Landau levels with both Rashba and Dresselhaus coupling

An electron in the continuum plane has H = ½π² + 0.4(σ_xπ_y − σ_yπ_x) + 0.1(σ_xπ_x − σ_yπ_y) + 0.25σ_z, with π = p + 0.25(−y, x) for a field B = 0.5, Pauli matrices σ and ħ = m = e = 1. With n the Landau index, the parity (−1)ⁿσ_z is conserved. Enclose E, the lowest Landau level of parity −1.

Bounds, including intermediate ones, are rounded outwards (lower ones down, upper ones up). Relative gaps and percentages come from the printed numbers.

The state (n, σ_z) has energy ½(n + ½) + 0.25σ_z. The Rashba term joins (n, ↑) to (n + 1, ↓), with the squared element 2·0.5·0.4²(n + 1) = 0.16(n + 1). The Dresselhaus term joins (n, ↓) to (n + 1, ↑), with 0.01(n + 1). The sector is a chain with energies aᵢ and bonds bᵢ from i to i + 1:
i | n, spin | aᵢ | bᵢ²
0 | 0, ↓ | 0 | 0.01
1 | 1, ↑ | 1 | 0.32
2 | 2, ↓ | 1 | 0.03
3 | 3, ↑ | 2 | 0.64
4 | 4, ↓ | 2 | 0.05
5 | 5, ↑ | 3 | 0.96
6 | 6, ↓ | 3 | 0.07
7 | 7, ↑ | 4 | 1.28

Completing the square on the lowering operator leaves 0.25 + 0.25 − 0.32 = 0.18 for ↑ and 0.25 − 0.25 − 0.02 = −0.02 for ↓, so H ≥ −0.02.

Cutting the chain gives upper bounds. For lower bounds, Cauchy–Schwarz trades each bond b of the tail for shifts −w and −b²/w of its two sites. If the tail then stays above ε, there are at most as many levels below ε as negative pivots dᵢ = aᵢ − ε − bᵢ²/dᵢ₊₁.

Keep 3 sites, with w alternating between 0.02 and 0.33 from b₂ on. Site 3 becomes 2 − 0.33 − 0.03/0.02 ≥ 0.17000, and site 4 becomes 2 − 0.02 − 0.64/0.33 ≥ 0.04060. Every two sites these rise by 0 and 0.030. At ε = −0.01444:
  d₂ = 1.01444 − 0.02 ≈ 0.99444
  d₁ = 1.01444 − 0.32/0.99444 ≈ 0.69265
  d₀ = 0.01444 − 0.01/0.69265 ≈ 0.0000027
With no negative pivots, E ≥ −0.01444. The plain cut at ε = −0.01430 has
  d₂ = 1.0143
  d₁ = 1.0143 − 0.32/1.0143 ≈ 0.6988
  d₀ = 0.0143 − 0.01/0.6988 ≈ −0.000010
With one negative pivot, E ≤ −0.01430.

Keep 6 sites, with w alternating between 0.33 and 0.02 from b₅ on. Site 6 becomes 3 − 0.02 − 0.96/0.33 ≥ 0.070909090, and site 7 becomes 4 − 0.33 − 0.07/0.02 ≥ 0.170000000. Every two sites these rise by 0.030 and 0. At ε = −0.014422394:
  d₅ = 3.014422394 − 0.33 ≈ 2.68442239
  d₄ = 2.014422394 − 0.05/2.68442239 ≈ 1.9957964132
  d₃ = 2.014422394 − 0.64/1.9957964132 ≈ 1.693748404
  d₂ = 1.014422394 − 0.03/1.693748404 ≈ 0.9967102002
  d₁ = 1.014422394 − 0.32/0.9967102002 ≈ 0.6933661833
  d₀ = 0.014422394 − 0.01/0.6933661833 ≈ 0.00000000041
With no negative pivots, E ≥ −0.014422394. The plain cut at ε = −0.014422371 has
  d₅ = 3.014422371
  d₄ = 2.014422371 − 0.05/3.0144224 ≈ 1.99783545
  d₃ = 2.014422371 − 0.64/1.99783545 ≈ 1.69407567
  d₂ = 1.014422371 − 0.03/1.69407567 ≈ 0.996713599
  d₁ = 1.014422371 − 0.32/0.996713599 ≈ 0.693367255
  d₀ = 0.014422371 − 0.01/0.693367255 ≈ −0.00000000030
With one negative pivot, E ≤ −0.014422371.

In exact arithmetic, with gaps relative to the cyclotron energy 0.5:
sites | first w | lower | upper | relative gap | seconds
1 | 0.02 | −0.021 | 0.001 | 0.044 | 0.03
2 | 0.33 | −0.0147 | −0.0099 | 0.0096 | 0.04
3 | 0.02 | −0.01444 | −0.01430 | 2.8e-4 | 0.04
4 | 0.33 | −0.014424 | −0.014404 | 4.0e-5 | 0.03
5 | 0.02 | −0.01442241 | −0.01442219 | 4.4e-7 | 0.04
6 | 0.33 | −0.014422394 | −0.014422371 | 4.6e-8 | 0.04

The eigenstate's weights on sites 0 to 5 are about 0.9732, 0.0202, 0.0065, 6.8e-5, 1.1e-5 and 7.5e-8 (uncertified). They give ⟨σ_z⟩ ≈ −0.959. Second-order perturbation theory from site 0 gives 0 − 0.01/1 ≈ −0.01000, which is above the best upper bound by 0.88% of 0.5.

The first three levels of each parity:
parity | level | lower | upper
+1 | 1 | 0.09049 | 0.09050
+1 | 2 | 0.76249 | 0.76250
+1 | 3 | 0.93096 | 0.93097
−1 | 1 | −0.01443 | −0.01442
−1 | 2 | 0.43234 | 0.43235
−1 | 3 | 1.17219 | 1.17220
The ground level has parity −1, and the first gap lies between 0.10491 and 0.10493, against 0.5 without spin–orbit coupling.